Seven strictly correlated dipoles in a harmonic dot

In the continuous plane, seven dipoles have the angle-averaged density ρ of oscillator orbitals of unit length. By radial nodes and angular momentum, the occupations are 2 in (0, 0), 4 in (0, 1) and 1 in (1, 0). Pairs at distance d repel with w = 1/d³. V is the least mean repulsion of any plan, a joint distribution of the 7 positions with density ρ.

Bounds on V are rounded outwards (lower ones down, upper ones up), and percentages come from the printed numbers unless stated otherwise.

A first bound uses only ∫r²ρ = 2·1 + 4·2 + 1·3 = 13. As Σ_{i<j} d² = 7Σ|r_i|² − |Σr_i|², the mean d² of the 21 pairs is at most (1/3)·13 ≈ 4.333, and since w is falling and convex in d², V is at least 21 times w at that d²: V ≥ 2.32.

Upper bounds. The mean number N(r) within r is 1, 2, … at r = 0.593, 0.863, 1.09, 1.31, 1.56, 1.87. Cut ρ into 1400 thin annuli of equal weight, deal them into 200 equally likely configurations, optimize each one's angles and rotate it at random. Placing dipoles at N(r) = t, 1 + t, 2 + t, … for 0 < t < 1 gives V ≤ 6.1263, the zigzag t, 2 − t, 2 + t, 4 − t, 4 + t, … gives 5.8751, and annealing the deal gives 5.7629 (3 s).

Lower bounds. Suppose w ≥ g = u(r) + u(r′) + Σ_{l≤L} K_l(r, r′) cos lθ at all radii and mutual angles θ, where each kernel K_l is positive semidefinite. Summed over all pairs and self-pairs, its term is a sum of squared multipole moments, which average at least those of ρ (zero for l > 0). So V ≥ 6∫ρu + ½∬ρρK₀ − ½Σ∫ρK_l(r, r). A semidefinite program finds g in 18 radial splines, and interval arithmetic checks it everywhere, lowering it slightly where needed. Gaps to the best plan are relative to its repulsion:
L | unknowns | V ≥ | gap | time | g at r = r′ = 1.2
0 | 171 | 2.6270 | 54% | 5 s | 0.072
1 | 342 | 4.6215 | 20% | 8 s | 0.197 + 0.208 cos θ
2 | 513 | 5.4732 | 5.0% | 10 s | 0.349 + 0.443 cos θ + 0.166 cos 2θ
3 | 684 | 5.7303 | 0.57% | 10 s | 0.467 + 0.617 cos θ + 0.290 cos 2θ + 0.084 cos 3θ
4 | 855 | 5.7433 | 0.34% | 10 s | 0.490 + 0.650 cos θ + 0.317 cos 2θ + 0.102 cos 3θ + 0.012 cos 4θ
6 | 1197 | 5.7448 | 0.31% | 15 s | 0.490 + 0.650 cos θ + 0.318 cos 2θ + 0.102 cos 3θ + 0.012 cos 4θ + 0.001 cos 6θ
8 | 1539 | 5.7454 | 0.30% | 21 s | 0.489 + 0.644 cos θ + 0.313 cos 2θ + 0.102 cos 3θ + 0.013 cos 4θ + 0.002 cos 6θ + 0.001 cos 7θ
12 | 2223 | 5.7459 | 0.29% | 32 s | 0.488 + 0.643 cos θ + 0.313 cos 2θ + 0.101 cos 3θ + 0.013 cos 4θ + 0.002 cos 6θ + 0.001 cos 7θ
Terms of g under 0.0005 in size are left out.

So 5.7459 ≤ V ≤ 5.7629. What follows is uncertified. In the best plan, multipole fluctuations account for 27% of the unrounded gap (l = 1), 11% (l = 2), 2% (l = 3), 6% (l = 4), 2% (l = 6) and 2% (l = 7). The rest is any other l, w − g on the plan's pairs, and discretization.

The bound's derivative approximates the Kantorovich potential v = δV/δρ; a trap −v would balance the repulsion. The last three columns are averages over the best plan, for a dipole at r and for the count within r:
r | N(r) | ρ | v − v(2.4) | outward force | distance to nearest neighbour | count's variance
0.26 | 0.20 | 0.93 | 4.34 | 1.3 | 1.1 | 0.16
0.45 | 0.59 | 0.90 | 4.02 | 2.1 | 1.1 | 0.24
0.67 | 1.26 | 0.83 | 3.46 | 3.0 | 1.1 | 0.19
0.84 | 1.90 | 0.77 | 2.94 | 3.1 | 1.1 | 0.52
0.99 | 2.54 | 0.71 | 2.48 | 3.0 | 1.2 | 0.40
1.1 | 3.03 | 0.65 | 2.15 | 3.0 | 1.2 | 0.08
1.3 | 3.93 | 0.54 | 1.59 | 2.6 | 1.2 | 0.37
1.4 | 4.37 | 0.48 | 1.35 | 2.3 | 1.3 | 0.44
1.6 | 5.16 | 0.36 | 0.928 | 1.9 | 1.3 | 0.43
1.8 | 5.81 | 0.25 | 0.596 | 1.5 | 1.4 | 0.16
2.1 | 6.46 | 0.12 | 0.237 | 0.99 | 1.5 | 0.25
2.4 | 6.80 | 0.048 | 0 | 0.67 | 1.8 | 0.16

How closely the rounded series for g follow w at r = r′ = 1.2:
θ | w | L = 1 | L = 2 | L = 4 | L = 12
15° | 32.529 | 0.398 | 0.921 | 1.471 | 1.458
30° | 4.172 | 0.377 | 0.816 | 1.205 | 1.192
45° | 1.291 | 0.344 | 0.662 | 0.865 | 0.859
60° | 0.579 | 0.301 | 0.488 | 0.549 | 0.548
75° | 0.321 | 0.251 | 0.320 | 0.318 | 0.317
90° | 0.205 | 0.197 | 0.183 | 0.185 | 0.186
105° | 0.145 | 0.143 | 0.091 | 0.125 | 0.129
120° | 0.111 | 0.093 | 0.045 | 0.103 | 0.106
150° | 0.080 | 0.017 | 0.048 | 0.080 | 0.080
180° | 0.072 | −0.011 | 0.072 | 0.067 | 0.071

Each program's dual is a relaxed pair distribution. In any plan 7 + 2⟨Σ_{i<j} cos lθ⟩ is a mean square, but these distributions need to keep it nonnegative only for l ≤ L:
l | L = 1 | L = 2 | L = 4 | L = 12 | plan
1 | 0.2 | 0.8 | 0.1 | 0.1 | 0.2
2 | −29 | 1.5 | 2.2 | 2.3 | 2.5
3 | 21 | −18 | 0.6 | 0.5 | 0.3
4 | 34 | 31 | 1.1 | 1.4 | 2.6
5 | −14 | 9 | 14 | 14 | 13
6 | −5 | 23 | 11 | 13 | 14

Some of the plan's configurations, as radii and angles from the outermost, with their repulsion before rounding:
2.6 at 0°, 1.4 at 176°, 1.3 at 245°, 1.1 at 107°, 1.1 at 315°, 0.96 at 34°, 0.19 at 196°: repulsion 5.84
2.3 at 0°, 1.6 at 180°, 1.3 at 248°, 1.3 at 112°, 0.90 at 317°, 0.89 at 42°, 0.32 at 181°: repulsion 5.81
2.1 at 0°, 1.7 at 166°, 1.6 at 237°, 1.1 at 102°, 1.0 at 301°, 0.71 at 26°, 0.41 at 197°: repulsion 5.73
1.9 at 0°, 1.8 at 167°, 1.6 at 238°, 1.2 at 105°, 0.95 at 300°, 0.64 at 31°, 0.49 at 193°: repulsion 5.74
2.0 at 0°, 1.8 at 173°, 1.6 at 291°, 1.3 at 62°, 0.83 at 231°, 0.63 at 129°, 0.56 at 346°: repulsion 5.69